Exactly solvable pieces for the mixed-spin (1/2, 1) Heisenberg model on a bond-depleted kagome lattice, J = (1/2, 3/4, 1)

Spins 1/2 (A sites) and 1 (B and C sites) sit on an infinite kagome lattice with 1/6 of its bonds removed. Its 2D cell has six sites (A, B, C1 to C4), and C2(1,0) is C2 shifted by (1,0) cells. Each cell's ten bonds form three symmetry classes:
class 1, J₁ = 1/2: A–C1, A–C2(1,0), A–C3(0,1), A–C4(1,1) (making four-arm stars)
class 2, J₂ = 3/4: B–C1, B–C2, B–C3, B–C4 (making four-arm stars)
class 3, J₃ = 1: C1–C2, C3–C4 (making dimers)
H = Σ J Sᵢ·Sⱼ counts each bond once, with ħ = 1. Bound the ground-state energy per site, e.

Decimal bounds are rounded outwards (lower ones down, upper ones up). Gaps and percentages come from the printed numbers.

Let cₖ be the mean of ⟨S·S⟩ over class k. The classes have 2/3, 2/3 and 1/3 bonds per site, so e = (1/3)c₁ + (1/2)c₂ + (1/3)c₃. An operator inequality on a small piece, averaged over its symmetry copies, constrains c₁, c₂ and c₃ in any state. Minimizing e under such constraints gives a lower bound. A piece's sites are numbered as listed, and a sum of spins shares its letter with its quantum number.

Single bonds allow −1 ≤ c₁ ≤ 1/2 for spins 1/2 and 1 and −2 ≤ c₂, c₃ ≤ 1 for spins 1 and 1, so e ≥ −2, with the optimum c = (−1, −2, −2).

Stars.
(a) On the three-arm star {C1, A, B, C2}, K = S₂+S₃+S₄ and T = S₁+K give S₁·K = (1/2)T(T+1) − (1/2)K(K+1) − 1, with minimum −7/2 at (K, T) = (5/2, 3/2) (next −5/2 at (3/2, 1/2)). Its bonds 1–2 (class 1), 1–3 (class 2) and 1–4 (class 3) give c₁ + c₂ + c₃ ≥ −7/2, which the last optimum's −5 violates.
(b) On the four-arm star {B, C1, C2, C3, C4}, K = S₂+S₃+S₄+S₅ and T = S₁+K give S₁·K = (1/2)T(T+1) − (1/2)K(K+1) − 1, with minimum −5 at (K, T) = (4, 3) (next −4 at (3, 2), then −3 at (2, 1)). Its four bonds of class 2 give 4c₂ ≥ −5, which the last optimum's −8 violates.
By (a) and (b), e = (1/3)(c₁ + c₂ + c₃) + (1/24)(4c₂) ≥ −7/6 − 5/24 = −11/8, now at c = (−1/2, −5/4, −7/4).

Simplices.
(c) On the triangle {B, C1, C2}, T = S₁+S₂+S₃ gives S₁·S₂ + S₁·S₃ + S₂·S₃ = (1/2)T(T+1) − 3, with minimum −3 at T = 0 (next −2 at 1, then 0 at 2). Its bonds 1–2, 1–3 (class 2) and 2–3 (class 3) give 2c₂ + c₃ ≥ −3, which the last optimum's −17/4 violates.
The new optimum also rests on pieces of an earlier kind.
(d) On the two-arm star {C1, A, C2}, K = S₂+S₃ and T = S₁+K give S₁·K = (1/2)T(T+1) − (1/2)K(K+1) − 1, with minimum −5/2 at (K, T) = (3/2, 1/2) (next −1 at (1/2, 1/2) and (3/2, 3/2), then 1/2 at (1/2, 3/2)). Its bonds 1–2 (class 1) and 1–3 (class 3) give c₁ + c₃ ≥ −5/2, which the last optimum's −9/4 satisfies.
(e) On the four-arm star {A, C1, C2(1,0), C3(0,1), C4(1,1)}, K = S₂+S₃+S₄+S₅ and T = S₁+K give S₁·K = (1/2)T(T+1) − (1/2)K(K+1) − 3/8, with minimum −5/2 at (K, T) = (4, 7/2) (next −2 at (3, 5/2), then −3/2 at (2, 3/2)). Its four bonds of class 1 give 4c₁ ≥ −5/2, which the last optimum's −2 satisfies.
By (d), (e) and (c), e = (1/12)(c₁ + c₃) + (1/16)(4c₁) + (1/4)(2c₂ + c₃) ≥ −5/24 − 5/32 − 3/4 = −107/96, now at c = (−5/8, −9/16, −15/8).

Pieces with weighted inner bonds.
(f) On the triangle {B, C1, C2}, K = S₂+S₃ and T = S₁+K give S₁·K + 2S₂·S₃ = (1/2)T(T+1) + (1/2)K(K+1) − 5, with minimum −4 at (K, T) = (0, 1) and (1, 0) (next −3 at (1, 1), then −1 at (1, 2) and (2, 1)). Its bonds 1–2, 1–3 (class 2) and 2–3 (class 3), counted with their weights, give 2c₂ + 2c₃ ≥ −4, which the last optimum's −39/8 violates.
(g) On the bow tie {B, C1, C2, C3, C4}, K = S₂+S₃, L = S₄+S₅, M = K+L and T = S₁+M give S₁·M + S₄·S₅ + S₂·S₃ = (1/2)T(T+1) − (1/2)M(M+1) + (1/2)L(L+1) + (1/2)K(K+1) − 5, with minimum −5 at (K, L, M, T) = (0, 1, 1, 0) and (1, 1, 2, 1) (next −4), up to swapping like groups of sites. Its bonds 1–2, 1–3, 1–4, 1–5 (class 2) and 2–3, 4–5 (class 3) give 4c₂ + 2c₃ ≥ −5, which the last optimum's −6 violates.
By (e), (f) and (g), e = (1/12)(4c₁) + (1/12)(2c₂ + 2c₃) + (1/12)(4c₂ + 2c₃) ≥ −5/24 − 1/3 − 5/12 = −23/24, now at c = (−5/8, −1/2, −3/2).

Trial states give upper bounds.
Point the spins in a plane, with A at 0°, B at 75°, C1 at 180°, C2 at 315°, C3 at 180°, C4 at 315°, and turn them by 225° and 0° per cell along the two axes. Then c₁ = (1/2)cos 180°, c₂ = (1/2)cos 105° + (1/2)cos 120° and c₃ = cos 135°, so e ≤ −0.5920.
Put C1 and C3 down and A, B, C2 and C4 up, reversing with each step along the first axis. Then 4 of 4, 2 of 4 and 2 of 2 bonds are antiparallel, so c = (−1/2, 0, −1) and e ≤ −1/2 = −0.5.
On each antiparallel bond, with i up and j down, now apply exp(−2iθ SˣᵢSʸⱼ), and write s = sin θ, u = cos θ. These gates commute, and a partner of spin S shortens a site's mean spin by u^(2S). Summing 2S over a site's partners gives m = 8 (A), 4 (B), 5 (C1, C3) and 3 (C2, C4). With g = uᵐ⁻¹, a gated bond's ⟨S·S⟩ is multiplied by gᵢgⱼ + s(gᵢ + gⱼ), and any other's by u^(2S) for each partner that its ends don't share:
  c₁ = −(1/4)u⁹ − (1/4)u¹¹ − (1/4)su² − (1/4)su⁴ − (1/2)su⁷
  c₂ = (1/2)u³ − (1/2)u⁷ − (1/2)su³ − (1/2)su⁴
  c₃ = −u⁶ − su² − su⁴
At s = 0.26, c ≈ (−0.5714, −0.1713, −1.2791) and e ≤ −0.7024.
Or isolate the triangle {B, C1, C2} and the bond {C3, C4}, repeated in every cell, and leave the other spin unpolarized. Rotation-averaged ground states make all other bonds vanish. On {B, C1, C2}, K = S₂+S₃ and T = S₁+K give (3/4)S₁·K + S₂·S₃ = (3/8)T(T+1) + (1/8)K(K+1) − 11/4, with minimum −5/2 at (K, T) = (1, 0). So e ≤ (−5/2 − 2)/6 = −3/4 = −0.75.

Each row keeps the pieces above it, except in the last column. Gaps run from the exact fractions above to the −3/4 of the product of pieces, relative to its magnitude.
pieces added | inequalities kept for these pieces (the strongest for each left side) | e ≥ | gap | e ≥ from these and single bonds
single bonds | 6 | −2.0000 | 167% | −2.0000
stars | 6 | −1.3750 | 83% | −1.3750
simplices | 1 | −1.1146 | 49% | −1.2500
pieces with weighted inner bonds | 16 | −0.9584 | 28% | −1.0000
The last column also rests on:
  2c₁ + 3c₂ + 2c₃ ≥ −6, from weights 2 (1–2, 1–3, 1–4) and 1 (3–4) on the tailed triangle {C1, A, B, C2}
  for simplices, e = (1/3)c₁ + (1/12)c₃ + (1/4)(2c₂ + c₃) ≥ −1/3 − 1/6 − 3/4 = −5/4
  for pieces with weighted inner bonds, e = (1/6)(2c₁ + 3c₂ + 2c₃) ≥ −1
Of the inequalities kept in all rows together, 15 aren't printed above, as no bound in the table needs them.

So −0.9584 ≤ e ≤ −0.7500. The product of pieces, with c = (0, −1/2, −3/2), leaves slack 5/2 in (e), 0 in (f) and 0 in (g). Multiplied by 1/12, 1/12 and 1/12, that is 100%, 0% and 0% of the gap of 5/24. With e ≤ −3/4, single bonds and the lettered inequalities force −0.625 ≤ c₁ ≤ 0.000; −1.250 ≤ c₂ ≤ 0.167; c₃ ≤ 0.250.